Two-dimensional H₂⁺ at a bond length of 1.5 in a trap, odd in z: a moment bootstrap for the energy, and which identities to add

An electron moves in the xz plane around two fixed nuclei on the z axis: A, of charge 1, at z = −0.75, and B, of charge 1, at z = 0.75. Its distances are a from A, b from B and r from the origin. A harmonic trap of frequency 1 is centred on the origin. E is the lowest level that is odd in z. In atomic units, without the constant Coulomb energy between A and B,
  H = −∇²/2 + V, with V = −1/a − 1/b + r²/2.
A large variational calculation gives E ≈ −1.83466 (computed). The task is to prove a lower bound without a basis set.

Use the elliptic coordinates λ = 2(a + b)/3 and μ = 2(a − b)/3, and let p = λ² − μ², so that λ ≥ 1, −1 ≤ μ ≤ 1 and V = 9(−1 + λ² + μ²)/32 − 8λ/(3p). The lowest state is unique and has no nodes beyond those that its symmetry forces, so it is χ times a function of λ and μ that is even in μ, where χ = z. As ∇²χ = 0, ∇²(χf) = χΔf, where Δf = ∇²f + 2∇χ·∇f/χ. Then
  |∇λ|² = 16(λ² − 1)/(9p), |∇μ|² = 16(1 − μ²)/(9p), ∇λ·∇μ = 0, Δλ = 16λ/(3p) − 32/(9λp), Δμ = 32/(9μp) − 16μ/(3p).

Let ψ be the lowest state, ⟨X⟩ the mean of X with weight |ψ|², and g = ∇ ln(ψ/χ). For any function f, ⟨f(H − E)⟩ = 0, which after integrating by parts reads
  ⟨f|g|²/2 + f(V − E) − Δf/4⟩ = 0.
For any vector field Y, integrating by parts gives
  ⟨Y·g + div Y/2⟩ = 0,
where div includes the weight |χ|², so that div(h∇v) = ∇h·∇v + hΔv. Here Y and ∇f must stay bounded near the charges, have no jumps, and grow at most like a power, so that no boundary term is left. The bootstrap keeps a few of these identities, forgets that they come from a wave function, and allows any probability distribution of the configuration and of g that satisfies them. The bound is the lowest energy of any allowed distribution. An identity that this distribution already satisfies can't improve it alone. One that it violates may not either, if other distributions tie with it. To prove a bound, add the identities with multipliers, so that f and Y become sums. Completing the square in g gives
  ⟨f(V − E) − Δf/4 + div Y/2 − |Y|²/(2f)⟩ ≤ 0, provided that f ≥ 0.
So if the function in these brackets is nowhere negative with E₀ in place of E, then (E − E₀)⟨f⟩ ≥ 0, and E ≥ E₀. “Proved” means that this was verified rigorously for all configurations by Bernstein subdivision. Proved bounds are rounded down, and the gaps and their percentages come from the bounds and E as printed. Limits are for ε → 0⁺, and a vanishing probability can still add to a mean that is large there. The distributions are rounded, so they meet even the kept identities only to within about 3% of their terms.

Each round scans a list of 26 simple identities for single additions, taking each f with its matching Y. It also looks for groups, by adding all the identities up to some degree and, if they gain, dropping the least useful in turn. It sets aside additions that gain too little, are numerically doubtful, or would bring more than 6 new identities or 17 in all. Of the rest it keeps the one with the largest estimate of ln(old gap/new gap)/(n + 1), even if another has a better bound. Here n is the number of identities added, and the gap is to the computed E. Any other additions shown are picked afterwards, and only if their bounds are worse and don't nearly tie. The tests on the distributions also come afterwards, and play no part in the choice.

Start with (1) and (2):
  (1) f = 1: ⟨|g|²⟩/2 + 9⟨−1 + λ² + μ²⟩/32 − 8⟨λ/p⟩/3 − E = 0.
  (2) Y = ∇λ: ⟨∇λ·g⟩ + 8⟨λ/p⟩/3 − 16⟨1/(λp)⟩/9 = 0.
With f = 1 and Y = 3∇λ, E ≥ −4.3 is proved, which leaves a gap of 2.5 to the computed E.
The allowed distribution with the lowest energy is about this one (computed), which no wave function has:
  probability 1 at λ = 2, μ = 1 (on the axis, 0.75 from B), with g = −3∇λ
  probability 8.9ε at λ = 1 + ε, μ = 1 (at B), with g = −3∇λ

Round 1. Some of the candidate identities, tested on this distribution with E = −4.3:
  (3) Y = λ∇λ: ⟨λ∇λ·g⟩ + 32⟨λ²/p⟩/9 − 8⟨1/p⟩/3 = 0.
    Here the left side is −10.7 + 20.6 − 12.8 ≈ −2.9.
  (4) Y = μ∇μ: ⟨μ∇μ·g⟩ + 8⟨1/p⟩/3 − 32⟨μ²/p⟩/9 = 0.
    Here the left side is 0 + 12.8 − 17.0 ≈ −4.2.
  (5) f = μ²: ⟨μ²|g|²⟩/2 − 8⟨1/p⟩/3 + 32⟨μ²/p⟩/9 − 8⟨λμ²/p⟩/3 − 9⟨μ²⟩/32 + 9⟨λ²μ²⟩/32 + 9⟨μ⁴⟩/32 − E⟨μ²⟩ = 0.
    Here the left side is 8.0 − 12.8 + 17.0 − 13.6 − 0.3 + 1.1 + 0.3 + 4.3 ≈ 4.0.
  (6) Y = μ²∇λ: ⟨μ²∇λ·g⟩ + 8⟨λμ²/p⟩/3 − 16⟨μ²/(λp)⟩/9 = 0.
    Here the left side is −5.3 + 13.6 − 8.2 ≈ 0.1.
  (7) f = λ: ⟨λ|g|²⟩/2 + 8⟨1/(λp)⟩/9 − 4⟨λ/p⟩/3 − 8⟨λ²/p⟩/3 + 9⟨λ(−1 + λ² + μ²)⟩/32 − E⟨λ⟩ = 0.
    Here the left side is 16.0 + 4.1 − 6.8 − 15.4 + 2.3 + 8.6 ≈ 8.8.
Adding identities to those kept so far would give (computed):
  (3): E ≥ −3.57
  (4): E ≥ −2.09
  (5) and (6): E ≥ −2.54
  (3) and (7): E ≥ −3.53
Keep (4). With f = 1 and Y = 2.416∇λ − 0.585μ∇μ, E ≥ −2.1 is proved, which leaves a gap of 0.27.
The allowed distribution with the lowest energy is about this one (computed), which no wave function has:
  probability 0.63 at λ = 1.934, μ = 0.89 (0.78 from B), with g = −2.42∇λ + 0.52∇μ
  probability 0.26 at λ = 1, μ = 0.9 (between A and B, 0.075 from B), with g = −2.42∇λ + 0.53∇μ
  probability 0.11 at λ = 1, μ = 0.87 (between A and B, 0.098 from B), with g = −2.42∇λ + 0.51∇μ

Round 2. Some of the candidate identities, tested on this distribution with E = −2.1:
  (3) as above.
    Here the left side is −4.87 + 9.32 − 5.43 ≈ −0.98.
  (8) Y = λμ∇μ: ⟨λμ∇μ·g⟩ + 8⟨λ/p⟩/3 − 32⟨λμ²/p⟩/9 = 0.
    Here the left side is 0.38 + 5.96 − 6.32 ≈ 0.02.
Adding identities to those kept so far would give (computed):
  (3): E ≥ −1.961
  (8): no gain (meaning under about 1% of what is left to gain)
Keep (3). With f = 1 and Y = (2.748 − 0.3λ)∇λ − 0.552μ∇μ, E ≥ −1.963 is proved, which leaves a gap of 0.13.
The allowed distribution with the lowest energy is about this one (computed), which no wave function has:
  probability 0.926 at λ = 1.5, μ = 0 (in the midplane), with g = −2.3∇λ
  probability 0.074 at λ = 1.5, μ = 1 (on the axis, 0.38 from B), with g = −2.3∇λ + 0.55∇μ
  probability 2.4ε at λ = 1 + ε, μ = 1 (at B), with g = −2.45∇λ + 0.55∇μ

Round 3. Some of the candidate identities, tested on this distribution with E = −1.963:
  (9) f = λ²: ⟨λ²|g|²⟩/2 + 8⟨1/p⟩/3 − 32⟨λ²/p⟩/9 − 8⟨λ³/p⟩/3 − 9⟨λ²⟩/32 + 9⟨λ⁴⟩/32 + 9⟨λ²μ²⟩/32 − E⟨λ²⟩ = 0.
    Here the left side is 6.23 + 4.46 − 8.03 − 7.44 − 0.63 + 1.42 + 0.05 + 4.42 ≈ 0.48.
  (10) Y = λ²∇λ: ⟨λ²∇λ·g⟩ + 40⟨λ³/p⟩/9 − 32⟨λ/p⟩/9 = 0.
    Here the left side is −5.4 + 12.4 − 6.8 ≈ 0.2.
  (6) as above.
    Here the left side is −0.30 + 3.44 − 2.20 ≈ 0.94.
  (5) as above.
    Here the left side is 0.35 − 4.46 + 4.48 − 3.44 − 0.02 + 0.05 + 0.02 + 0.15 ≈ −2.87.
  (7) as above.
    Here the left side is 4.15 + 1.35 − 2.54 − 6.02 + 0.56 + 2.94 ≈ 0.44.
Adding identities to those kept so far would give (computed):
  (9) and (10): E ≥ −1.907
  (6): no gain
  (5) and (6): E ≥ −1.959
  (7): no gain
Keep (9) and (10). Leaving one of them out would give, for example (computed):
  (9) alone: no gain
With f = 1 + 0.08λ² and Y = (3.261 − 1.02λ + 0.5λ²)∇λ − 0.58μ∇μ, E ≥ −1.909 is proved, which leaves a gap of 0.074.
The allowed distribution with the lowest energy is about this one (computed), which no wave function has:
  probability 0.565 at λ = 1.415, μ = 1 (on the axis, 0.31 from B), with g = −2.43∇λ + 0.5∇μ
  probability 0.43 at λ = 1, μ = 0 (between A and B, in the midplane), with g = −2.54∇λ
  probability 0.005 at λ = 4.3, μ = 1 (on the axis, 2.5 from B), with g = −3.28∇λ + 0.23∇μ
  probability 1.5ε at λ = 1 + ε, μ = 1 (at B), with g = −2.54∇λ + 0.54∇μ

Round 4. Some of the candidate identities, tested on this distribution with E = −1.909:
  (11) f = λ³: ⟨λ³|g|²⟩/2 + 16⟨λ/p⟩/3 − 20⟨λ³/p⟩/3 − 8⟨λ⁴/p⟩/3 − 9⟨λ³⟩/32 + 9⟨λ⁵⟩/32 + 9⟨λ³μ²⟩/32 − E⟨λ³⟩ = 0.
    Here the left side is 12.2 + 10.6 − 18.7 − 9.4 − 0.7 + 3.1 + 0.6 + 4.6 ≈ 2.3.
  (7) as above.
    Here the left side is 4.40 + 1.40 − 2.64 − 6.17 + 0.56 + 2.39 ≈ −0.06.
  (12) Y = λ³∇λ: ⟨λ³∇λ·g⟩ + 16⟨λ⁴/p⟩/3 − 40⟨λ²/p⟩/9 = 0.
    Here the left side is −9.2 + 18.9 − 10.3 ≈ −0.6.
  (8) as above.
    Here the left side is 0 + 5.28 − 5.51 ≈ −0.23.
Adding identities to those kept so far would give (computed):
  (7): E ≥ −1.886
  (11) and (12): E ≥ −1.856
  (8): E ≥ −1.882
Keep (11) and (12). Leaving one of them out would give, for example (computed):
  (11) alone: E ≥ −1.864
  (12) alone: E ≥ −1.891
With f = 1 − 0.028λ² + 0.016λ³ and Y = (3.9044 − 2.54λ + 1.26λ² − 0.18λ³)∇λ − 0.5156μ∇μ, E ≥ −1.857 is proved, which leaves a gap of 0.022.
The allowed distribution with the lowest energy is about this one (computed), which no wave function has:
  probability 0.34 at λ = 1.296, μ = 1 (on the axis, 0.22 from B), with g = −2.37∇λ + 0.52∇μ
  probability 0.34 at λ = 1.27, μ = 0 (in the midplane), with g = −2.37∇λ
  probability 0.21 at λ = 1, μ = 0 (between A and B, in the midplane), with g = −2.47∇λ
  probability 0.11 at λ = 2.15, μ = 1 (on the axis, 0.86 from B), with g = −2.41∇λ + 0.5∇μ
  probability 1.5ε at λ = 1 + ε, μ = 1 (at B), with g = −2.47∇λ + 0.52∇μ

Round 5. Some of the candidate identities, tested on this distribution with E = −1.857:
  (6) as above.
    Here the left side is −1.90 + 3.90 − 2.04 ≈ −0.04.
  (13) Y = μ³∇μ: ⟨μ³∇μ·g⟩ + 40⟨μ²/p⟩/9 − 16⟨μ⁴/p⟩/3 = 0.
    Here the left side is 0 + 5.69 − 6.83 ≈ −1.14.
Adding identities to those kept so far would give (computed):
  (6): E ≥ −1.8551
  (13): E ≥ −1.8478
Keep (13). With f = 1 − 0.028λ² + 0.016λ³ and Y = (3.9004 − 2.539λ + 1.26λ² − 0.18λ³)∇λ + (−0.5117μ − 0.007μ³)∇μ, E ≥ −1.8482 is proved, which leaves a gap of 0.014.
The allowed distribution with the lowest energy is about this one (computed), which no wave function has:
  probability 0.531 at λ = 1.291, μ = 0.93 (0.27 from B), with g = −2.36∇λ + 0.49∇μ
  probability 0.17 at λ = 1.27, μ = 0 (in the midplane), with g = −2.37∇λ
  probability 0.14 at λ = 1, μ = 0.92 (between A and B, 0.060 from B), with g = −2.47∇λ + 0.48∇μ
  probability 0.11 at λ = 2.15, μ = 1 (on the axis, 0.86 from B), with g = −2.41∇λ + 0.5∇μ
  probability 0.049 at λ = 1, μ = 0 (between A and B, in the midplane), with g = −2.47∇λ

Round 6. Some of the candidate identities, tested on this distribution with E = −1.8482:
  (14) Y = λ²μ∇μ: ⟨λ²μ∇μ·g⟩ + 8⟨λ²/p⟩/3 − 32⟨λ²μ²/p⟩/9 = 0.
    Here the left side is 0.23 + 6.33 − 6.64 ≈ −0.08.
  (7) as above.
    Here the left side is 4.51 + 1.40 − 2.69 − 6.33 + 0.67 + 2.45 ≈ 0.01.
  (8) as above.
    Here the left side is 0.20 + 5.37 − 5.60 ≈ −0.03.
  (6) as above.
    Here the left side is −2.07 + 4.20 − 2.19 ≈ −0.06.
Adding identities to those kept so far would give (computed):
  (14): E ≥ −1.8476
  (7): E ≥ −1.8466
  (6), (7) and (8): E ≥ −1.8442
  (6): E ≥ −1.8476
Keep (6), (7) and (8). Leaving one of them out would give, for example (computed):
  (7) and (8) alone: E ≥ −1.8458
  (6) and (7) alone: E ≥ −1.8466
With f = 1 + 8λ − 4.47λ² + 0.8λ³ and Y = (14.189 + 1.32λ − 2.67λ² + 0.37μ² + 0.8λ³)∇λ + (−1.659μ − λμ − 0.053μ³)∇μ, E ≥ −1.8445 is proved, which leaves a gap of 0.0098.
The allowed distribution with the lowest energy is about this one (computed), which no wave function has:
  probability 0.41 at λ = 1.338, μ = 0.83 (0.38 from B), with g = −2.38∇λ + 0.45∇μ
  probability 0.21 at λ = 1.21, μ = 0.983 (0.17 from B), with g = −2.46∇λ + 0.52∇μ
  probability 0.13 at λ = 1, μ = 0 (between A and B, in the midplane), with g = −2.56∇λ
  probability 0.13 at λ = 1, μ = 0.92 (between A and B, 0.060 from B), with g = −2.62∇λ + 0.47∇μ
  probability 0.12 at λ = 2.16, μ = 0.83 (1.0 from B), with g = −2.35∇λ + 0.58∇μ

Round 7. Some of the candidate identities, tested on this distribution with E = −1.8445:
  (15) Y = λμ²∇λ: ⟨λμ²∇λ·g⟩ + 32⟨λ²μ²/p⟩/9 − 8⟨μ²/p⟩/3 = 0.
    Here the left side is −2.84 + 6.65 − 3.74 ≈ 0.07.
  (16) Y = μ⁴∇λ: ⟨μ⁴∇λ·g⟩ + 8⟨λμ⁴/p⟩/3 − 16⟨μ⁴/(λp)⟩/9 = 0.
    Here the left side is −1.61 + 3.60 − 1.90 ≈ 0.09.
  (14) as above.
    Here the left side is 0.29 + 6.40 − 6.65 ≈ 0.04.
  (5) as above.
    Here the left side is 2.45 − 4.80 + 4.98 − 4.26 − 0.19 + 0.37 + 0.15 + 1.25 ≈ −0.05.
Adding identities to those kept so far would give (computed):
  (15): E ≥ −1.8435
  (16): E ≥ −1.8436
  (14): E ≥ −1.8427
  (5): E ≥ −1.8439
Keep (14). With f = 1 + 8λ − 3.96λ² + 0.6λ³ and Y = (14.7713 + 1.287λ − 1.53λ² + 0.1μ² + 0.3λ³)∇λ + (−1.287μ − 2.2λμ + 0.6λ²μ − 0.046μ³)∇μ, E ≥ −1.843 is proved, which leaves a gap of 0.0083.
One more round was tried, but did not end in a better proved bound.

With 13 identities, the gap is 0.34% of the first one.